Raising a lower bound for paired electrons, a few operators at a time: 4 electrons in 4 orbitals of the singlet [CH]C=C=S

The singlet C₃H₂S (SMILES [CH]C=C=S, with its heavy atoms numbered from the left). It lies in the xy plane. Bond lengths in Å: C2–C3 1.36; C3–S 1.56. We keep 4 electrons in 4 localized RHF/6-31G orbitals, and freeze the other 32. Filled in the mean field: 1 = π(C3–S), 2 = πz(C3–S). Empty: 3 = π*(C3–S), 4 = πz*(C2–C3–S).

We keep only the states in which every orbital is empty or holds a pair (seniority zero), so that each orbital is a pseudospin. Let b_p remove the pair from orbital p, and n_p = b_p†b_p. Operators on different orbitals commute, b_p b_p = 0 and b_p b_p† = 1 − n_p. Then H = Σ ε_p n_p + Σ_(p<q) [V_pq n_p n_q + K_pq (b_p†b_q + b_q†b_p)], where ε is the energy of a pair, V the repulsion of two pairs and K the exchange integral. It is defined by these rounded values, in millihartree, and any others are zero.
ε1 = −2821, ε2 = −2780, ε3 = −1848, ε4 = −1638
V12 = 1476, V13 = 1269, V14 = 1271, V23 = 1283, V24 = 1162, V34 = 1614
K12 = 19, K13 = 89, K14 = 7, K23 = 8, K24 = 69, K34 = 17

E₀ is the lowest energy of this H for 2 pairs. Leaving out states can only raise the energy, so a lower bound for this H is not one for the whole active space. ⟨H⟩ is linear in the moments, the expectation values of normal-ordered products. As H is real, we can take the state to be real, so that a product and its adjoint have the same moment. Minimizing ⟨H⟩ over all values of the moments that meet a chosen set of necessary conditions is a semidefinite program, and gives a lower bound (the moment or sum-of-squares hierarchy, or bootstrap).

The conditions that we impose are:
- Products of occupations have the moments of some probability distribution over determinants with 2 pairs. Any other moment has the box bounds ±0.5.
- The square O†O has ⟨O†O⟩ ≥ 0 for every real combination O of the operators in a chosen basis, so that their moment matrix ⟨A†B⟩ is positive semidefinite. The basis can hold products of b, b† and n on up to two orbitals. The matrix has a block for each change in the number of pairs: b (with nb), b† (with nb†), b†b (with 1, n and nn), bb and b†b†. A moment enters the program when it first appears in H or in a condition, so a larger basis can bring new unknowns. So we test a candidate on the known part of its matrix, leaving out the operators whose products with it are new moments.

This H is small enough to diagonalize, so we do that first. To make a trial state, we take the main kets of the exact lowest state, and optimize and round their amplitudes. This trial state, which we don't normalize, gives an upper bound. Its kets list the orbitals that hold a pair.
ψ = 500|1 2⟩ − 56|2 3⟩ − 36|1 4⟩ − 3|1 3⟩ + 3|3 4⟩
Its energy is U ≈ −4140.081, and its correlation energy, counted from its first ket, is 15.1. The orbitals hold 1.98, 1.99, 0.02 and 0.01 electrons. By the gap we mean U minus the lower bound, and by a gain or loss a rise or fall of the lower bound. We also use E₀ to judge our progress and decide when to stop.

We start with an empty basis. The bound is then −4334.0.

At each step we look for single operators or small groups that would rule out the current minimizer, and shortlist them, mainly by cheap estimates that use ψ. We try each candidate by solving again, and keep the one that raises the bound most per operator. Those that we show or work through are picked afterwards: the winner, and a sample that favours large gains and violations. Choices are made before rounding, and ties or very near ties are broken arbitrarily. Gains, losses and computed bounds follow from the rounded gaps, so a very small gain or loss shows as zero. Moments, matrix entries, weights and other diagnostics are each rounded from unrounded values, so they can disagree in the last digits, or show as zero when small. Numbers are computed in floating point unless they are called proved. Proved bounds are rounded outwards, and the windows between them come from the printed numbers, as do percentages. By the minimizer we mean the optimal moments, taken near their analytic centre if they aren't unique.

The dual solution is a certificate: it writes ⟨H⟩ as the bound plus nonnegative terms, such as weighted squares. A term's slack is its value in ψ, so the slacks add up to the gap and show where the bound, or ψ, falls short. In a tight certificate, an operator's square can therefore have a large weight only if the operator nearly annihilates ψ. A certificate's split into squares isn't unique, so squares that we quote in different places can come from different splits.

Step 1. The gap is 193.9. We try 23 candidates, and show 12.
(a) The minimizer has ⟨b3†b4⟩ = −0.5 (0.00 in ψ; coefficient 34 in ⟨H⟩, counting every term with this moment), ⟨b1†b4⟩ = −0.5 (0.00 in ψ; coefficient 14 in ⟨H⟩), ⟨b1†b3⟩ = −0.5 (−0.11 in ψ; coefficient 178 in ⟨H⟩), ⟨n1⟩ = 1, ⟨n3⟩ = 0 and ⟨n4⟩ = 0. For O = b3 + b4 + 0.6 b1,
⟨O†O⟩ = ⟨n3⟩ + ⟨n4⟩ + 0.36⟨n1⟩ + 2⟨b3†b4⟩ + 1.2⟨b1†b3⟩ + 1.2⟨b1†b4⟩ = 0.00 + 0.00 + 0.36 − 1.00 − 0.60 − 0.60 = −1.84, against 0.24 in ψ.
Adding b1, b3 and b4 would constrain ⟨b1†b3⟩, ⟨b3†b4⟩ and ⟨b1†b4⟩, whose box-bound terms have slack 69 + 17 + 7 = 93. They gain 102.0.
(b) The minimizer has ⟨n1n3⟩ = 0. For O = b1†b3 + 0.4 n1,
⟨O†O⟩ = [⟨n3⟩ − ⟨n1n3⟩] + 0.16⟨n1⟩ + 0.8⟨b1†b3⟩ = 0.00 + 0.16 − 0.40 = −0.24, against 0.082 in ψ.
Adding n1 and b1†b3 would constrain ⟨b1†b3⟩, whose box-bound term has slack 69. They gain 79.0.
(c) For O = b1† + 0.4 n1b3†,
⟨O†O⟩ = [1 − ⟨n1⟩] + 0.16[⟨n1⟩ − ⟨n1n3⟩] + 0.8⟨b1†b3⟩ = 0.00 + 0.16 − 0.40 = −0.24, against 0.082 in ψ.
Adding b1† and n1b3† would constrain ⟨b1†b3⟩, whose box-bound term has slack 69. They gain 79.0.
Gains from other candidates: b3†b1 and n3 → 78.2; n3 and b3†b4 → 17.0; b1 and b3 → 78.1; b2, b3 and b4 → 88.4; b1†, b2† and b3† → 105.9; b2† and n2b1† → 19.0; b3† and n3b1† → 79.0; n1b3† and n3b1† → 79.0; n2b4† and n4b2† → 63.9.
We keep n1 and b1†b3. To see why b1†b3 and n1 go together, note that b1†b3|2 3⟩ = n1|1 2⟩. These kets have amplitudes −56 and 500 in ψ, so they cancel in b1†b3 + 0.11 n1. Its square averages to 0.00001 in ψ, against 0.012 for b1†b3 alone. The new certificate has n1 in the square of b1†b3 + 0.11 n1, with weight 790, and its cross terms with n1 supply all of the coefficient 178 of ⟨b1†b3⟩ in ⟨H⟩.

Step 2. The gap is 114.9. We try 22 candidates, and show 12.
(a) The minimizer has ⟨b2†b4⟩ = −0.5 (−0.07 in ψ; coefficient 138 in ⟨H⟩), ⟨n2⟩ = 1, ⟨n4⟩ = 0 and ⟨n2n4⟩ = 0. For O = b2†b4 + 0.4 n2,
⟨O†O⟩ = [⟨n4⟩ − ⟨n2n4⟩] + 0.16⟨n2⟩ + 0.8⟨b2†b4⟩ = 0.00 + 0.16 − 0.40 = −0.24, against 0.11 in ψ.
Adding n2 and b2†b4 would bring in the new moments ⟨n1b2†b4⟩, ⟨n2b1†b3⟩ and ⟨b1†b4†b2b3⟩, and constrain ⟨b2†b4⟩, whose box-bound term has slack 59. They gain 63.9, though neither helps alone.
(b) The minimizer has ⟨b1†b2⟩ = −0.5 (0.00 in ψ; coefficient 38 in ⟨H⟩), ⟨b1†b4⟩ = −0.5 (0.00 in ψ; coefficient 14 in ⟨H⟩) and ⟨n1⟩ = 0.99. For O = b1† + b2† + 0.6 b4†,
⟨O†O⟩ = [1 − ⟨n1⟩] + [1 − ⟨n2⟩] + 0.36[1 − ⟨n4⟩] + 2⟨b1†b2⟩ + 1.2⟨b1†b4⟩ + 1.2⟨b2†b4⟩ = 0.01 + 0.00 + 0.36 − 1.00 − 0.60 − 0.60 = −1.83, against 0.29 in ψ.
Adding b1†, b2† and b4† would constrain ⟨b2†b4⟩, ⟨b1†b2⟩ and ⟨b1†b4⟩, whose box-bound terms have slack 59 + 19 + 7 = 85. They gain 87.2.
(c) The minimizer has ⟨b3†b4⟩ = −0.5 (0.00 in ψ; coefficient 34 in ⟨H⟩), ⟨b2†b3⟩ = −0.5 (−0.01 in ψ; coefficient 16 in ⟨H⟩) and ⟨n3⟩ = 0.01. For O = b3 + b4 + 0.6 b2,
⟨O†O⟩ = ⟨n3⟩ + ⟨n4⟩ + 0.36⟨n2⟩ + 2⟨b3†b4⟩ + 1.2⟨b2†b3⟩ + 1.2⟨b2†b4⟩ = 0.01 + 0.00 + 0.36 − 1.00 − 0.60 − 0.60 = −1.83, against 0.28 in ψ.
Adding b2, b3 and b4 would constrain ⟨b2†b4⟩, ⟨b3†b4⟩ and ⟨b2†b3⟩, whose box-bound terms have slack 59 + 17 + 8 = 84. They gain 87.0.
Gains from other candidates: the constant and b2†b4 → 63.9; b1†b4 → 6.9; b3 and b4 → 17.0; b2†, b3† and b4† → 71.1; b2† and b4† → 62.4; b2† and n2b4† → 62.4; b4† and n4b2† → 63.9; n1b2† and n2b1† → 18.9; n2b4† and n4b2† → 63.9.
We keep n2 and b2†b4. Note that b2†b4|1 4⟩ = n2|1 2⟩. These kets have amplitudes −36 and 500 in ψ, so they cancel in b2†b4 + 0.072 n2. Its square averages to 0.000004 in ψ, against 0.0051 for b2†b4 alone. The new certificate has n2 in the square of b2†b4 + 0.07 n2, with weight 942, and its cross terms with n2 supply all of the coefficient 138 of ⟨b2†b4⟩ in ⟨H⟩.

Step 3. The gap is 51.0. We try 22 candidates.
The off-diagonal moments that lower the minimizer's energy most, relative to ψ, are ⟨b1†b2⟩ = −0.5 (0.00 in ψ; coefficient 38 in ⟨H⟩), ⟨b3†b4⟩ = −0.5 (0.00 in ψ; coefficient 34 in ⟨H⟩), ⟨b2†b3⟩ = −0.5 (−0.01 in ψ; coefficient 16 in ⟨H⟩) and ⟨b1†b4⟩ = −0.5 (0.00 in ψ; coefficient 14 in ⟨H⟩).
As a check, we then solve for each operator not yet in block b†b, with these gains: the constant → 0.0; b1†b2 → 18.4; b1†b4 → 7.0; b2†b1 → 18.6; b2†b3 → 7.9; b3†b1 → 0.0; b3†b2 → 0.0; n3 → 0.0; b3†b4 → 0.0; b4†b1 → 0.0; b4†b2 → 0.0; b4†b3 → 0.0; n4 → 0.0; n1n2 → 0.0; n1n3 → 0.0; n1n4 → 0.0; n2n3 → 0.0; n2n4 → 0.0; n3n4 → 0.0.
The best of these is also the best of our candidates. We keep b2†b1.

Step 4. The gap is 32.4. We try 22 candidates, and show 12.
Terms with most slack, taking at most one from each block: 34(0.5 + ⟨b3†b4⟩) has 17; 16(0.5 + ⟨b2†b3⟩) has 8; 14(0.5 + ⟨n2b1†b4⟩) has 7.
(a) The minimizer has ⟨b3†b4⟩ = −0.5 (0.00 in ψ; coefficient 34 in ⟨H⟩), ⟨n3⟩ = 0.01, ⟨n4⟩ = 0.01 and ⟨n3n4⟩ = 0. For O = b4†b3 + n4,
⟨O†O⟩ = [⟨n3⟩ − ⟨n3n4⟩] + ⟨n4⟩ + 2⟨b3†b4⟩ = 0.01 + 0.01 − 1.00 = −0.98, against 0.02 in ψ.
Adding b4†b3 and n4 would bring in 5 new moments, and constrain ⟨b3†b4⟩, whose box-bound term has slack 17.0. They gain 17.0, and separately they gain 0.0 and 0.0.
(b) For O = n4b3† + 0.4 b4†,
⟨O†O⟩ = [⟨n4⟩ − ⟨n3n4⟩] + 0.16[1 − ⟨n4⟩] + 0.8⟨b3†b4⟩ = 0.01 + 0.16 − 0.40 = −0.23, against 0.16 in ψ.
Adding b4† and n4b3† would constrain ⟨b3†b4⟩, whose box-bound term has slack 17.0. They gain 14.1.
(c) For O = n3 + b3†b4,
⟨O†O⟩ = ⟨n3⟩ + [⟨n4⟩ − ⟨n3n4⟩] + 2⟨b3†b4⟩ = 0.01 + 0.01 − 1.00 = −0.98, against 0.02 in ψ.
Adding n3 and b3†b4 would bring in 6 new moments, and constrain ⟨b3†b4⟩, whose box-bound term has slack 17.0. They gain 16.7, though neither helps alone.
Gains from other candidates: the constant and b3†b4 → 16.8; b2†b3 → 8.0; b4†b1 → 6.0; b1, b3 and b4 → 23.2; b2, b3 and b4 → 23.4; b3 and b4 → 16.7; b3, b4 and n2b1 → 23.2; b4†, n3b4† and n4b3† → 16.7; n3b4† and n4b3† → 16.7.
We keep b4†b3 and n4.

Step 5. The gap is 15.35. We try 23 candidates, and show 7.
Terms with most slack: 16(0.5 + ⟨b2†b3⟩) has 7.9; 14(0.5 + ⟨n2b1†b4⟩) has 7.0.
(a) The minimizer has ⟨b1†b4⟩ = −0.50 (0.00 in ψ; coefficient 14 in ⟨H⟩), ⟨n1⟩ = 0.99, ⟨n4⟩ = 0.01 and ⟨n1n4⟩ = 0.01. For O = b1†b4 + 0.4 n1,
⟨O†O⟩ = [⟨n4⟩ − ⟨n1n4⟩] + 0.16⟨n1⟩ + 0.8⟨b1†b4⟩ = 0.00 + 0.16 − 0.40 = −0.24, against 0.16 in ψ.
Adding b1†b4 would constrain ⟨n2b1†b4⟩, whose box-bound term has slack 7.0. It gains 7.04.
(b) The minimizer has ⟨b2†b3⟩ = −0.5 (−0.01 in ψ; coefficient 16 in ⟨H⟩), ⟨n2⟩ = 0.99, ⟨n3⟩ = 0.01 and ⟨n2n3⟩ = 0.01. For O = b2†b3 + 0.4 n2,
⟨O†O⟩ = [⟨n3⟩ − ⟨n2n3⟩] + 0.16⟨n2⟩ + 0.8⟨b2†b3⟩ = 0.00 + 0.16 − 0.40 = −0.24, against 0.15 in ψ.
Adding b2†b3 would bring in 4 new moments, and constrain ⟨b2†b3⟩, whose box-bound term has slack 7.9. It gains 7.91.
Gains from other candidates: b4†b1 → 7.02; b2 and b3 → 6.10; b2†, n2b3† and n3b2† → 7.88; n2b3† and n3b2† → 7.88; b1b2 and b2b4 → 6.94.
We keep b2†b3. The new certificate has b2†b3 in the square of b2†b3 + 0.06 b2†b1 + 0.014 n2 + …, with weight 573, and its cross terms with b2†b3 supply all of the coefficient 16 of ⟨b2†b3⟩ in ⟨H⟩.

Step 6. The gap is 7.44. We try 22 candidates, and show 7.
(a) The minimizer has ⟨n2b1†b4⟩ = −0.5 (0.00 in ψ; coefficient 0 in ⟨H⟩), ⟨n2⟩ = 0.99, ⟨n4⟩ = 0.01, ⟨n1n4⟩ = 0.01 and ⟨n2n4⟩ = 0. For O = n4b1† + 0.4 n2b4†,
⟨O†O⟩ = [⟨n4⟩ − ⟨n1n4⟩] + 0.16[⟨n2⟩ − ⟨n2n4⟩] + 0.8⟨n2b1†b4⟩ = 0.00 + 0.16 − 0.40 = −0.24, against 0.16 in ψ.
Adding n4b1† and n2b4† would constrain ⟨n2b1†b4⟩, whose box-bound term has slack 7.0. They gain 6.86.
(b) The minimizer has ⟨b1†b4⟩ = −0.50 (0.00 in ψ; coefficient 14 in ⟨H⟩) and ⟨n1⟩ = 0.99. For O = n4 + 0.4 b4†b1,
⟨O†O⟩ = ⟨n4⟩ + 0.16[⟨n1⟩ − ⟨n1n4⟩] + 0.8⟨b1†b4⟩ = 0.01 + 0.16 − 0.40 = −0.23, against 0.16 in ψ.
Adding b4†b1 would bring in the new moment ⟨b1†b2†b3b4⟩, and constrain ⟨n2b1†b4⟩, whose box-bound term has slack 7.0. It gains 7.03.
(c) The minimizer has ⟨n1n2⟩ = 0.98. For O = b2b4 + 0.4 b1b2,
⟨O†O⟩ = ⟨n2n4⟩ + 0.16⟨n1n2⟩ + 0.8⟨n2b1†b4⟩ = 0.00 + 0.16 − 0.40 = −0.24, against 0.16 in ψ.
Adding b1b2 and b2b4 would constrain ⟨n2b1†b4⟩, whose box-bound term has slack 7.0. They gain 6.94.
Gains from other candidates: b1†b4 → 7.16; b1 and n2b4 → 6.94; b4 and n2b1 → 5.92; n2b1 and n2b4 → 6.94.
We keep b1†b4. The new certificate has b1†b4 in the square of b1†b4 + 0.73 b2†b1 − 0.47 b4†b3 + 0.024 b1†b3 + …, with weight 370, and its cross terms with b1†b4 supply 17 of the coefficient 34 of ⟨b3†b4⟩ in ⟨H⟩.

If a square averages to −v at the minimizer, forcing it up to zero should raise the bound by about kv²/2, where k is its stiffness. A new operator often gains more than that, since it allows other squares too. One extra solve gives the stiffness of every square: 1/k = gᵀ(∇²Φ)⁻¹g, where g is the gradient of that average with respect to the independent moments, and Φ = −μ Σ log det is the interior-point solver's barrier, summed over the blocks and scalar inequalities, at the central path's point with μ = gap/200. These estimates can be a poor guide, so we leave them out at steps where box bounds account for much of the gap, and out of a step's table, or its set of worked examples, if that has an estimate far above the gap.

Step 7. The gap is 0.284. We try 23 candidates, and show 9.
Terms with most slack: the square of b1†b4 + 0.77 b2†b1 + 0.59 b2†b3 − 0.47 b4†b3 + … with weight 276 has 0.22.
(a) The minimizer has ⟨n1b3†b4⟩ = −0.0018 (0.0004 in ψ; coefficient 0 in ⟨H⟩), ⟨n3b1†b2⟩ = 0.0022 (0.0007 in ψ; coefficient 0 in ⟨H⟩), ⟨n1n3⟩ = 0.0003, ⟨n1n4⟩ = 0.0053, ⟨n2n3⟩ = 0.012 and ⟨b1†b4†b2b3⟩ = 0.0082. For O = b1b3 + 0.9 b1b4 − 0.6 b2b3,
⟨O†O⟩ = ⟨n1n3⟩ + 0.81⟨n1n4⟩ + 0.36⟨n2n3⟩ + 1.8⟨n1b3†b4⟩ − 1.2⟨n3b1†b2⟩ − 1.08⟨b1†b4†b2b3⟩ = 0.0003 + 0.0043 + 0.0043 − 0.0032 − 0.0026 − 0.0089 = −0.0058, against 0.00001 in ψ.
Adding b1b3, b1b4 and b2b3 would give the enlarged matrix the lowest eigenvalue −0.0026, whose eigenvector's square has stiffness 48000, which suggests a gain of 0.16. They gain 0.151.
(b) The minimizer has ⟨n2b3†b4⟩ = −0.0021 (0.0000 in ψ; coefficient 0 in ⟨H⟩) and ⟨n4b1†b2⟩ = 0.0008 (0.0000 in ψ; coefficient 0 in ⟨H⟩). For A = n2n4, B = b2†b1 and C = b4†b3,
⟨A†A⟩ = ⟨n2n4⟩ = 0
⟨A†B⟩ = ⟨n4b1†b2⟩ = 0.0008, ⟨B†B⟩ = ⟨n1⟩ − ⟨n1n2⟩ = 0.0056
⟨A†C⟩ = ⟨n2b3†b4⟩ = −0.0021, ⟨B†C⟩ = ⟨b1†b4†b2b3⟩ = 0.0082, ⟨C†C⟩ = ⟨n3⟩ − ⟨n3n4⟩ = 0.013
So O = A − 0.7B + 0.6C has ⟨O†O⟩ = −0.0031, against 0.00031 in ψ.
Adding n2n4 would bring in the new moment ⟨n2n4b1†b3⟩, and give eigenvalue −0.0018 and stiffness 74000, so we expect 0.12. It gains 0.169.
Gains from other candidates: the constant and b4†b1 → 0.183; b3†b1 → 0.169; n3 → 0.155; b4†b2 → 0.167; n1n2 → 0.011; n2n3 → 0.149; b1†b3†, b2†b3† and b3†b4† → 0.228.
We keep n2n4. The new certificate has n2n4 in the square of n2n4 − 0.93 b2†b4 − 0.18 b1†b4 − 0.11 b2†b1 + …, with weight 882.

Step 8. The gap is 0.115. We try 22 candidates, and show 9.
add | lowest eigenvector of the enlarged matrix | eigenvalue −v | eigenvector's square in ψ | k | kv²/2 | gain
b1†b2, b3†b2 | 0.8 b1†b2 + 0.4 b1†b3 − 0.2 n4 + 0.2 n1 + … | −0.00070 | 0.00038 | 120000 | 0.029 | 0.096
b3†b1 | 0.6 b2†b1 + 0.4 n2 − 0.4 n1 + 0.05 b3†b1 + … | −0.0013 | 0.00005 | 160000 | 0.14 | 0.095
n3 | 0.6 b2†b1 − 0.4 n3 + 0.4 n2 − 0.4 b4†b3 + … | −0.0011 | 0.00003 | 330000 | 0.20 | 0.098
n1n2 | 0.7 b1†b3 + 0.4 n1n2 + 0.4 n4 − 0.3 n1 + … | −0.00016 | 0.000024 | 760000 | 0.010 | 0.016
n2n3 | 0.6 b2†b1 − 0.4 n2n3 + 0.4 n2 − 0.3 b4†b3 + … | −0.0011 | 0.00002 | 260000 | 0.16 | 0.097
b1†b2†, b2†b3†, b2†b4† | 0.7 b2†b4† − 0.7 b1†b2† − 0.1 b2†b3† | −0.00014 | 0.000002 | 3200000 | 0.031 | 0.044
b1†b3†, b2†b3† | 0.9 b1†b3† + 0.4 b2†b3† | −0.00092 | 0.00067 | 63000 | 0.027 | 0.043
b1†b3†, b2†b3†, b2†b4† | 0.9 b1†b3† + 0.4 b2†b3† − 0.3 b2†b4† | −0.0010 | 0.00062 | 56000 | 0.028 | 0.075
b1†b3†, b2†b3†, b3†b4† | 0.7 b2†b3† + 0.7 b1†b3† + 0.05 b3†b4† | −0.0027 | 0.00001 | 34000 | 0.12 | 0.086
We keep n3.

With 11 operators added, the bound is −4140.098 and the gap is 0.017. We stop here, because little is left to gain in this way.

Putting every allowed operator into the basis would leave a gap of 0.017.

To see which of the first 7 choices still matter, we take each out of the final basis in turn:
operators | gain when added | loss if removed now
n1, b1†b3 | 79.0 | 82.0
n2, b2†b4 | 63.9 | 91.0
b2†b1 | 18.6 | 19.25
b4†b3, n4 | 17.0 | 17.17
b2†b3 | 7.91 | 8.01
b1†b4 | 7.16 | 7.03
n2n4 | 0.169 | 0.112

For a proof in whole numbers, we take the conditions that we chose, and leave out operators or split blocks wherever that loses little. We then search for whole numbers near their sum-of-squares certificate for 20⟨H⟩, by lattice reduction and simulated annealing. Each Gram matrix Z below is given by its lower triangle. It is positive semidefinite, since in Gaussian elimination every pivot is positive, and so Σ Z_AB ⟨A†B⟩ ≥ 0.

b2†b4: 17102
n2n4: −224 16788
b1†b3: 1061 0 15097
b2†b3: 524 −34 544 9027
b1†b4: 1474 3040 147 0 3193
b2†b1: −1058 −2008 1972 339 −1049 1739
n1: 0 1528 1441 0 1198 −238 739
b4†b3: 685 753 −1208 289 656 −1061 147 707
n2: 1380 −1533 339 160 −1058 380 −571 −229 706
n4: 0 −1670 0 34 −1255 534 −626 −331 620 686
n3: −289 1611 −399 −146 1208 −544 578 331 −639 −644 658
Pivots: 17102, 16785, 15031, 8993, 2508, 1002, 128, 12, 0.05, 26, 10

Subtract the averages of all these from 20⟨H⟩. For example, these coefficients of 20⟨H⟩ split as follows:
⟨b1†b2⟩: 760 = 760 (b†b)
⟨b1†b3⟩: 3560 = 3560 (b†b)
⟨b1†b4⟩: 280 = 280 (b†b)
⟨b2†b3⟩: 320 = 320 (b†b)
⟨b2†b4⟩: 2760 = 2760 (b†b)
⟨b3†b4⟩: 680 = 680 (b†b)
The part of the remainder that has only occupations is −58898⟨n1⟩ − 56306⟨n2⟩ − 62449⟨n3⟩ − 53741⟨n4⟩ + 32401⟨n1n2⟩ + 39321⟨n1n3⟩ + 29865⟨n1n4⟩ + 35965⟨n2n3⟩ + 28720⟨n2n4⟩ + 34275⟨n3n4⟩ − 3056⟨n1n2n4⟩ − 3222⟨n2n3n4⟩.
Its values on determinants are −82803 on n1n2, −82790 on n2n3, −82774 on n1n4, −82026 on n1n3, −81915 on n3n4 and −81327 on n2n4.
Every other moment cancels.
So E₀ ≥ −82803/20. The computed bound was −4140.098, so this shorter proof gives up 0.052.

With the trial state, we have proved −4140.150 ≤ E₀ ≤ −4140.080, a window of 0.070, or 0.46% of ψ's correlation energy. Our earlier diagonalization gave E₀ ≈ −4140.097, so the lower bound is off by 0.053 and the upper by 0.017.